Two-mode Dicke model of 50 + 5 qubits

Qubits with Pauli matrices X, Y, Z form groups of N = 50 and 5, and Σₛ sums over group s. They couple to two untruncated modes through q = a + a†, q′ = b + b† and yₛ = ΣₛXᵢ/√Nₛ. In units of a's quantum,
H = a†a + 2.25b†b + 0.5Σ₁Zᵢ + 0.75Σ₂Zᵢ + 0.3qy₁ + 0.5qy₂ + 0.4q′y₂.
Enclose the ground energy E over all spin sectors, and ⟨q²⟩.

Bounds are rounded outwards (lower ones down, upper ones up), and product states' energies are rounded up. Gaps come from the printed numbers.

With |A|² = A†A, a†a = |a − a†|²/4 + q²/4 − 1/2, so the commuting coordinates x = (q, q′, y₁, y₂) have the potential xᵀKx/4, with K = [1, 0, 0.6, 1; 0, 2.25, 0, 0.8; 0.6, 0, 0, 0; 1, 0.8, 0, 0]. The qubits' splittings are Δ = 1, 1.5. If each group were an oscillator (Holstein–Primakoff), the squared frequencies would be the eigenvalues of diag(1, 2.25, 1, 1.5)(K + diag(0, 0, 1, 1.5)), so z⁴ − 9.3125z³ + 22.995625z² − 14.0475z − 1.68615 = 0 and z ≈ −0.102, 1.13, 2.54, 5.74. A negative root means that ⟨X⟩ = 0 is unstable at large N, so there is no estimate. A product state with ⟨X⟩ = 0.167, 0.576, and each mode in its best Gaussian state, gives E ≤ −28.828. Ritz's method on 18240 permutation-symmetric states about ⟨X⟩ = 0 gives E ≤ −29.087, a gain of C ≈ 0.259.

From below, subtract |A|²/4 for one operator A on each mode and each qubit, as if the ground state were a Gaussian in x.
For a: A = (a − a†) + 0.735q − 0.045q′ + 0.406y₁ + 0.581y₂. Its commutator leaves (0.735 − 1)/2 = −0.1325.
For b: A = 1.5(b − b†) − 0.067q + 1.481q′ + 0.021y₁ + 0.373y₂. Its commutator leaves (2.2215 − 2.25)/2 = −0.01425.
For a qubit of group 1: A = −icY + 1.009(X − y₁/√50) + (0.398q + 0.014q′ + 0.915y₁ − 0.119y₂)/√50. Its own X has the weight 1.009 + (0.915 − 1.009)/50 = 1.00712, so c = 1/1.00712 ≈ 0.99293 makes the commutator supply 0.5Z. In the sum over the group, Σ(X − y/√N)² = N − y² and its cross terms cancel, so the group costs 50(c² + 1.009²)/4 ≤ 25.05.
For a qubit of group 2: A = −icY + 1.379(X − y₂/√5) + (0.543q + 0.232q′ − 0.114y₁ + 1.187y₂)/√5. Its own X has the weight 1.379 + (1.187 − 1.379)/5 = 1.3406, so c = 1.5/1.3406 ≈ 1.1189, and the cost is 5(c² + 1.379²)/4 ≤ 3.942.
Let W's rows be the linear forms in x that end each A. What is left of K is
K + diag(0, 0, 1.009², 1.379²) − WᵀW = [0.002033, 0.000754, 0.000729, 0.000777; 0.000754, 0.000594, 0.000807, 0.000014; 0.000729, 0.000807, 0.002583, 0.000484; 0.000777, 0.000014, 0.000484, 0.001821].
That is positive semidefinite, with the nonzero pivots 0.0020, 3.1e-4, 0.0014, 9.6e-4, so E ≥ −0.1325 − 0.01425 − 25.05 − 3.942 = −29.13875.

With more digits, and with parts of W left out:
restriction | lower bound | gap/C | time
no x in the modes' A (adiabatic) | −30.454 | 5.3 | 20 ms
W diagonal | −30.734 | 6.4 | 20 ms
no q or q′ in the qubits' A | −29.380 | 1.1 | 20 ms
no y in the modes' A | −29.352 | 1.0 | 20 ms
no restriction | −29.135 | 0.19 | 20 ms

Re-optimized squares give H + 0.05q² ≥ −28.974 and H − 0.05q² ≥ −29.588. Subtracting E ≤ −29.087 and dividing shows 2.26 ≤ ⟨q²⟩ ≤ 10.02 in the ground state, where a's vacuum has 1.

With one thing changed, and C taken afresh in each row:
change | product state's ⟨X⟩ | its energy | oscillator estimate | E | gap/C
mode–qubit couplings × 0.25 | 0, 0 | −28.7500000 | −28.7619832 | [−28.7619664, −28.7619587] | 6.4e-4
× 0.5 | 0, 0 | −28.75000 | −28.80155 | [−28.80119, −28.80101] | 0.0035
× 0.75 | 0, 0 | −28.7500 | −28.8874 | [−28.8837, −28.8818] | 0.014
× 1.5 | 0.7, 0.968 | −34.372 | unstable | [−34.585, −34.430] | 2.7
× 2 | 0.899, 0.992 | −49.210 | unstable | [−49.352, −49.234] | 4.9
each N × 4 | 0.167, 0.576 | −115.315 | unstable | [−115.642, −115.509] | 0.69
each N × 20 | 0.167, 0.576 | −576.576 | unstable | [−576.909, −576.758] | 0.83